²²Na in the d5/2–s1/2 shell model with a contact force

²²Na is modelled as three protons and three neutrons outside an inert ¹⁶O core, in the finite basis of the orbits 0d5/2 and 1s1/2 at ε = 0 and 0.9 MeV. They interact only through the contact force −C b³ δ(r₁ − r₂), for oscillator orbitals of length b, with C = 50 MeV. Bound the ground-state energy E, the lowest of 388 levels.

Bounds are rounded outwards (lower ones down, upper ones up). Gaps come from the printed numbers.

Diagonal elements of the interaction V, in MeV:
d5/2–d5/2, J = 0…5: −2.50, −1.36, −0.57, −0.76, −0.24, −1.19
d5/2–s1/2, J = 2, 3: −0.40, −0.99 (T = 0) and −0.60, 0 (T = 1)
s1/2–s1/2, J = 0, 1: −2.03, −2.03
Between J = 0 pairs in d5/2, s1/2, V ≈ [−2.50, −0.86; −0.86, −2.03].

Average over all determinants of protons (d5/2)³, neutrons (d5/2)³. Pair counts times means of the unrounded V, isospin 0 then 1, are 5.25·(−1.0715) + 9.75·(−0.5000) for d5/2–d5/2. With Σε = 0, this centroid gives E ≤ −10.50.

H is the sum over 15 pairs of V + (ε₁ + ε₂)/5, whose lowest eigenvalues, with their (J, T), are at least −3.041 (0, 1), −2.124 (1, 0), −1.371 (3, 0) and −1.191 (5, 0). So E ≥ 15·(−3.041) ≥ −45.62. By Yang's bound one pair state holds at most 6·12/(2·16) = 9/4 pairs, so filling the multiplets gives E ≥ (27/4)·(−3.041) + (27/4)·(−2.124) + (3/2)·(−1.371) ≥ −36.93.

Minimizing ⟨H⟩ over two-body density matrices that obey necessary conditions gives a lower bound. Coupled to good angular momentum, the matrix has 16 entries. D, Q and G require ⟨O†O⟩ ≥ 0 for O = aa, a†a† and a†a, and T1 and T2 require ⟨O†O + OO†⟩ ≥ 0 for a†a†a† and a†a†a, in blocks labelled by the rank and isospin of O. Where a row's optimum clearly violates a block not yet imposed, one is named.
conditions | blocks, largest size | E ≥ | gap | violated eigenvalue | time
D | 8, 2 | −45.61 | 531% | G(1, 0): −1.7 | 10 ms
DQ | 16, 2 | −45.61 | 531% | G(1, 0): −1.7 | 30 ms
DG | 20, 3 | −20.08 | 72% | T2(3/2, 1/2): −0.16 | 30 ms
DQG | 28, 3 | −20.08 | 72% | T2(3/2, 1/2): −0.16 | 40 ms
+T1 | 40, 6 | −20.05 | 72% | T2(3/2, 1/2): −0.13 | 60 ms
+T2 | 55, 18 | −17.87 | 33% | – | 0.1 s
From above, Hartree–Fock (0.1 s) gives −13.23 and diagonalization (388 states, 20 ms) gives −16.06. So −17.87 ≤ E ≤ −16.06 MeV, with the lower bound from the +T2 row, whose own certificate isn't printed. Gaps to that upper bound are shares of 5.56 MeV, the trial state's gain below the centroid.

In the trial state, the DQG certificate's squares make up its gap of 4.02 MeV (G 88%, D 12%). Of its 12 G blocks, these matter most. Listed, from unrounded values, are the lowest eigenvalue at the DQ optimum, the MeV lost if the block is dropped, its squares' value in the trial state, and the main transitions in its leading square.
block | eigenvalue | loss | value | transitions
(0, 1) | 0.96 | 4.9 | 1.36 | 81% d5/2→d5/2, 19% s1/2→s1/2
(1, 0) | −1.70 | 2.6 | 0.05 | 97% d5/2→d5/2
(3, 0) | −1.56 | 1.3 | 0.16 | 85% d5/2→d5/2, 8% d5/2→s1/2, 7% s1/2→d5/2
(2, 0) | −1.56 | 1.1 | 0.23 | 51% d5/2→s1/2, 49% s1/2→d5/2
(1, 1) | −0.28 | 0.68 | 0.98 | 65% s1/2→s1/2, 35% d5/2→d5/2
(3, 1) | −0.26 | 0.20 | 0.69 | 48% d5/2→d5/2, 27% d5/2→s1/2, 25% s1/2→d5/2
(5, 0) | −1.43 | 0.14 | 0.07 | 100% d5/2→d5/2

The orbits' occupations (uncertified), and the number of pairs in the fullest J = 0 isotriplet, with I the total spin:
optimum | d5/2 | s1/2 | pairs | ⟨I²⟩
DQ | 4.30 | 1.70 | 15.00 | −155.6
DQG | 4.45 | 1.55 | 2.79 | 0.0
+T1 | 4.58 | 1.42 | 2.94 | 0.0
+T2 | 4.64 | 1.36 | 2.56 | 0.1
Hartree–Fock | 5.60 | 0.40 | 1.00 | 13.4
diagonalization | 4.76 | 1.24 | 2.40 | 0

Neighbouring nuclei, with the same H, have these two lower bounds and upper bound:
nucleus | DQG | +T2, proton number fixed exactly | E ≤
²⁰Na | −9.76 | −7.76 | −6.32
²¹Na | −15.26 | −13.48 | −11.80
²²Na | −20.08 | −17.84 | −16.06
²³Na | −24.13 | −21.29 | −19.56
²⁴Na | −28.13 | −24.67 | −21.84
For ²²Na itself, fixing the proton number sharpens the result to E ≥ −17.84 MeV. Removing a neutron from ²²Na changes E by 2.58 to 6.04 MeV. E(²¹Na) + E(²³Na) − 2E(²²Na) is between −2.65 and 4.32, which leaves its sign open.